Two-electron density-matrix bounds for the cyclopentadienyl anion (C₅H₅⁻) with C1–H1 at 1.3 Å, (12e, 11o)

The model geometry is planar D5h, with these bond lengths in Å: C1–C2, C1–C5, C2–C3, C3–C4, C4–C5 1.39; C1–H1, C2–H2, C3–H3, C4–H4, C5–H5 1.09. From there C1–H1 is set to 1.3 Å, the pieces moving rigidly. H is the Coulomb Hamiltonian of 12 electrons in the 11 natural orbitals of a ¹A₁ CASSCF/6-31G solution, with 12 inner orbitals (7 a₁, 5 b₂) kept full. This finite model is defined by its integrals in double precision, and its lower bounds say nothing about the continuum.

Orbitals (C2v labels; main atomic weights):
1 (a₁): σ(C3–H3, C4–H4); H3/H4 1s 45%, C3/C4 2p 41%
2 (b₂): σ(C3–H3, C4–H4); H3/H4 1s 49%, C3/C4 2p 36%
3 (b₁): π(C–C); C2/C5 2p 40%, C3/C4 2p 39%
4 (a₁): σ(C1–H1); H1 1s 50%, C1 2p 37%
5 (a₂): π(C2–C3, C4–C5); C2/C5 2p 72%, C3/C4 2p 27%
6 (b₁): π(C–C); C3/C4 2p 53%, C1 2p 39%
7 (b₁): π*(C1–C2, C1–C5); C2/C5 2p 51%, C1 2p 40%
8 (a₂): π*(C–C); C3/C4 2p 72%, C2/C5 2p 27%
9 (a₁): σ*(C1–H1); H1 1s 49%, C1 2p 32%
10 (a₁): σ*(C3–H3, C4–H4); H3/H4 1s 53%, C3/C4 2p 27%
11 (b₂): σ*(C3–H3, C4–H4); H3/H4 1s 51%, C3/C4 2p 29%

The determinant Φ with occupations |22222200000⟩ lies at −192.0895 hartree. E is H's lowest singlet eigenvalue, in millihartree (mEh) from there, and −E will be called the correlation energy. How closely does each positivity condition bound E, and what does it forbid?

Energy bounds are rounded outwards (lower ones down, upper ones up). The gaps and percentages that follow come from the printed numbers, and are rounded down where marked ≥.

⟨H⟩ is linear in the one- and two-electron density matrices (the moments), so its minimum under conditions that every state obeys is a lower bound, here certified in interval arithmetic. The minimizing moments are called the optimum. With annihilators a, occupations n = a†a and their total N, ⟨B†B⟩ ≥ 0 for any linear combination B of monomials aa (D), a†a† (Q) or a†a (G). For aaa (T1) or a†aa (T2), the three-electron terms cancel in ⟨B†B + BB†⟩ ≥ 0. The moments are spin-invariant, and obey the sum rules ⟨X(N − 12)⟩ = ⟨XS_z⟩ = 0 for X = 1 or a†a. So the 12 electrons form 21 singlet and 45 triplet pairs, and the 10 holes 15 and 30. The 1,033 distinct moments fill blocks of these sizes.
operators | A₁ | A₂ | B₁ | B₂
D, Q, spin 0 | 22 | 14 | 16 | 14
D, Q, spin 1 | 11 | 14 | 16 | 14
G, spin 0 | 33 | 28 | 32 | 28
G, spin 1 | 33 | 28 | 32 | 28
T1, spin 1/2 | 112 | 108 | 112 | 108
T1, spin 3/2 | 36 | 44 | 41 | 44
T2, spin 1/2 | 340 | 326 | 339 | 326
T2, spin 3/2 | 148 | 152 | 153 | 152

H couples Φ by V = 162 mEh to a function with occupations |22202200200⟩ that lies Δ = 1221 above it, so those two alone reach about Δ/2 − √(V² + Δ²/4) = −21. Full CI (15,416 ¹A₁ functions) gives a state Ψ with the leading weights |22222200000⟩ 0.906, |22202200200⟩ 0.015, |22221111000⟩ 0.0077, |11222200011⟩ 0.0077, |22121211000⟩ 0.0074, |22222020000⟩ 0.0067 and occupations 1.981, 1.980, 1.975, 1.964, 1.958, 1.949, 0.060, 0.059, 0.037, 0.020, 0.019. Ψ proves E ≤ −109.912 and is numerically exact, so a lower bound's gap to that is its own slack. Among cheaper upper bounds, CISD (137 functions) gives −102.5, CISDT (889 functions) gives −103.0 and CISDTQ (3,453 functions) gives −109.69.

In the ladder, Pauli caps each spin orbital at one electron. An eigenvalue is the least value of a condition's mean square over B with coefficients of norm 1, and the last column has those below −10⁻⁵ of the next two conditions, at each optimum.
conditions | E ≥ | gap | gap over −E | seconds | eigenvalues
D | −8781 | 8671.088 | 7889% | 0.4 | Q −5.0, G −30
D+Pauli | −6256 | 6146.088 | 5592% | 0.4 | Q −1.0, G −9.7
DQ | −1557 | 1447.088 | 1317% | 0.5 | G −3.8, T1 −0.50
DG | −143.7 | 33.788 | 31% | 0.6 | Q −0.051, T1 −0.052
DQG | −126.94 | 17.028 | 15% | 0.8 | T1 −0.011, T2 −0.019
DQG+T1 | −114.76 | 4.848 | 4.4% | 2.3 | T2 −0.0075
DQG+T2 | −110.391 | 0.479 | 0.44% | 17 | T1 −0.00023
DQG+T1+T2 | −110.360 | 0.448 | 0.41% | 19 | –

D alone lets orbital 1 [σ(C3–H3, C4–H4)] hold 5.82 electrons, and Pauli closes 29% of the D gap.

The D+Pauli optimum violates Q, for example on orbital 4 [σ(C1–H1)]. For B = a†₄↑a†₄↓, B†B = (1−n₄↑)(1−n₄↓) = 1 − n₄↑ − n₄↓ + n₄↑n₄↓ has the mean 0.016 in Ψ, but −0.995 in that optimum. In all, Q closes 76% of the D+Pauli gap. Imposing this inequality alone gives E ≥ −5780, or 10% of the gain from Q.

The DQ optimum violates G, for example on orbitals 5 [π(C2–C3, C4–C5)] and 10 [σ*(C3–H3, C4–H4)]. For B = a†₅↑a₁₀↓, B†B = (1−n₅↑)n₁₀↓ = n₁₀↓ − n₅↑n₁₀↓ has the rounded mean 0.000 in Ψ, but −0.939 in that optimum. In all, G closes 99% of the DQ gap. Imposing this inequality alone gives E ≥ −1555, or 0.1% of the gain from G. All of G on these 2 orbitals gives E ≥ −1555, or 0.1% of that gain.

The DG optimum violates Q, for example on orbitals 5 [π(C2–C3, C4–C5)], 6 [π(C–C)] and 7 [π*(C1–C2, C1–C5)]. Take B₁ = a†₇↑a†₇↓, B₂ = a†₆↑a†₆↓ and B₃ = a†₅↑a†₅↓.
rounded mean of | Ψ | DG
B₁†B₁ = (1−n₇↑)(1−n₇↓) = 1 − n₇↑ − n₇↓ + n₇↑n₇↓ | 0.960 | 0.951
B₂†B₂ = (1−n₆↑)(1−n₆↓) = 1 − n₆↑ − n₆↓ + n₆↑n₆↓ | 0.015 | 0.021
B₃†B₃ = (1−n₅↑)(1−n₅↓) = 1 − n₅↑ − n₅↓ + n₅↑n₅↓ | 0.012 | 0.017
B₁†B₂ = a₇↓a₇↑a†₆↑a†₆↓ = a†₆↑a†₆↓a₇↓a₇↑ | −0.083 | −0.119
B₁†B₃ = a₇↓a₇↑a†₅↑a†₅↓ = a†₅↑a†₅↓a₇↓a₇↑ | −0.076 | −0.120
B₂†B₃ = a₆↓a₆↑a†₅↑a†₅↓ = a†₅↑a†₅↓a₆↓a₆↑ | 0.013 | −0.007
For B = B₁ + 3B₂ + 3B₃, the last column gives ⟨B†B⟩ = 0.951 + 9×0.021 + 9×0.017 − 6×0.119 − 6×0.120 − 18×0.007 = −0.267, against 0.483 in Ψ. In all, Q closes 50% of the DG gap. Imposing this 3×3 block alone gives E ≥ −143.3, or 2.4% of the gain from Q. All of Q on these 3 orbitals gives E ≥ −143.3, or 2.4% of that gain.

The DQG optimum violates T1, for example on orbitals 4 [σ(C1–H1)], 7 [π*(C1–C2, C1–C5)] and 9 [σ*(C1–H1)]. For B = a₉↑a₇↑a₄↑ (braces are anticommutators), {B†, B} = n₄↑n₇↑n₉↑ + (1−n₄↑)(1−n₇↑)(1−n₉↑) = 1 − n₄↑ − n₇↑ − n₉↑ + n₄↑n₇↑ + n₄↑n₉↑ + n₇↑n₉↑ has the rounded mean 0.000 in Ψ, but −0.002 in that optimum. In all, T1 closes 72% of the DQG gap. Imposing this inequality alone gives E ≥ −126.86, or 0.7% of the gain from T1. All of T1 on these 3 orbitals gives E ≥ −126.81, or 1.1% of that gain.

The DQG optimum violates T2, for example on orbitals 4 [σ(C1–H1)], 5 [π(C2–C3, C4–C5)] and 9 [σ*(C1–H1)]. For B = a†₅↑a₉↑a₄↑, {B†, B} = n₄↑(1−n₅↑)n₉↑ + (1−n₄↑)n₅↑(1−n₉↑) = n₅↑ − n₄↑n₅↑ + n₄↑n₉↑ − n₅↑n₉↑ has the mean 0.001 in Ψ, but −0.002 in that optimum. In all, T2 closes 97% of the DQG gap. Imposing this inequality alone gives E ≥ −126.87, or 0.4% of the gain from T2. All of T2 on these 3 orbitals gives E ≥ −126.79, or 0.9% of that gain.

The DQG+T1 optimum violates T2, for example on orbitals 4 [σ(C1–H1)], 6 [π(C–C)], 7 [π*(C1–C2, C1–C5)] and 9 [σ*(C1–H1)]. Take B₁ = a†₆↓a₇↑a₄↑ and B₂ = a†₄↓a₉↑a₄↑.
rounded mean of | Ψ | DQG+T1
{B₁†, B₁} = n₄↑(1−n₆↓)n₇↑ + (1−n₄↑)n₆↓(1−n₇↑) = n₆↓ − n₄↑n₆↓ + n₄↑n₇↑ − n₆↓n₇↑ | 0.0258 | 0.0207
{B₂†, B₂} = n₄↑(1−n₄↓)n₉↑ + (1−n₄↑)n₄↓(1−n₉↑) | 0.0012 | 0.0014
{B₁†, B₂} = −[n₄↑ + (1−n₄↑)]a†₄↓a†₇↑a₉↑a₆↓ = −a†₄↓a†₇↑a₉↑a₆↓ | −0.0049 | −0.0067
In the last column the cross term's size exceeds the Cauchy–Schwarz limit √(0.0207×0.0014) = 0.0054. For B = B₁ + 3B₂, ⟨B†B + BB†⟩ = 0.0207 + 9×0.0014 − 6×0.0067 = −0.0069, against 0.0072 in Ψ. In all, T2 closes 91% of the DQG+T1 gap. Imposing this 2×2 block alone gives E ≥ −114.73, or 0.7% of the gain from T2. All of T2 on these 4 orbitals gives E ≥ −114.71, or 1.1% of that gain.

The optima's moments, here and above, are uncertified. In this selection, n with no arrow counts both spins, and S is an orbital's spin.
rounded mean of | Ψ | DQG+T1+T2 | DQG+T1 | DQG | DQ
n₁ | 1.981 | 1.981 | 1.980 | 1.978 | 1.840
n₂ | 1.980 | 1.980 | 1.978 | 1.977 | 1.049
n₃ | 1.975 | 1.975 | 1.974 | 1.969 | 1.107
n₄ | 1.964 | 1.963 | 1.962 | 1.960 | 1.000
n₅ | 1.958 | 1.957 | 1.952 | 1.938 | 1.042
n₆ | 1.949 | 1.948 | 1.943 | 1.935 | 1.058
n₇ | 0.060 | 0.061 | 0.063 | 0.078 | 1.009
n₈ | 0.059 | 0.060 | 0.061 | 0.077 | 0.978
n₉ | 0.037 | 0.037 | 0.041 | 0.043 | 1.000
n₁₀ | 0.020 | 0.020 | 0.023 | 0.023 | 0.965
n₁₁ | 0.019 | 0.019 | 0.021 | 0.022 | 0.951
a†₉↑a†₉↓a₄↓a₄↑ | −0.126 | −0.126 | −0.127 | −0.129 | 0.000
a†₇↑a†₇↓a₆↓a₆↑ | −0.083 | −0.083 | −0.080 | −0.085 | 0.005
a†₈↑a†₈↓a₆↓a₆↑ | −0.082 | −0.082 | −0.081 | −0.099 | −0.018
S₃·S₆ | −0.006 | −0.006 | −0.006 | −0.006 | −0.002
S₁₀·S₁₁ | −0.006 | −0.006 | −0.006 | −0.007 | 0.001

So −110.360 ≤ E ≤ −109.912. CISD provably holds at least 102.5/126.94 ≥ 80.7% of the correlation energy by DQG, and 102.5/110.360 ≥ 92.8% by DQG+T1+T2.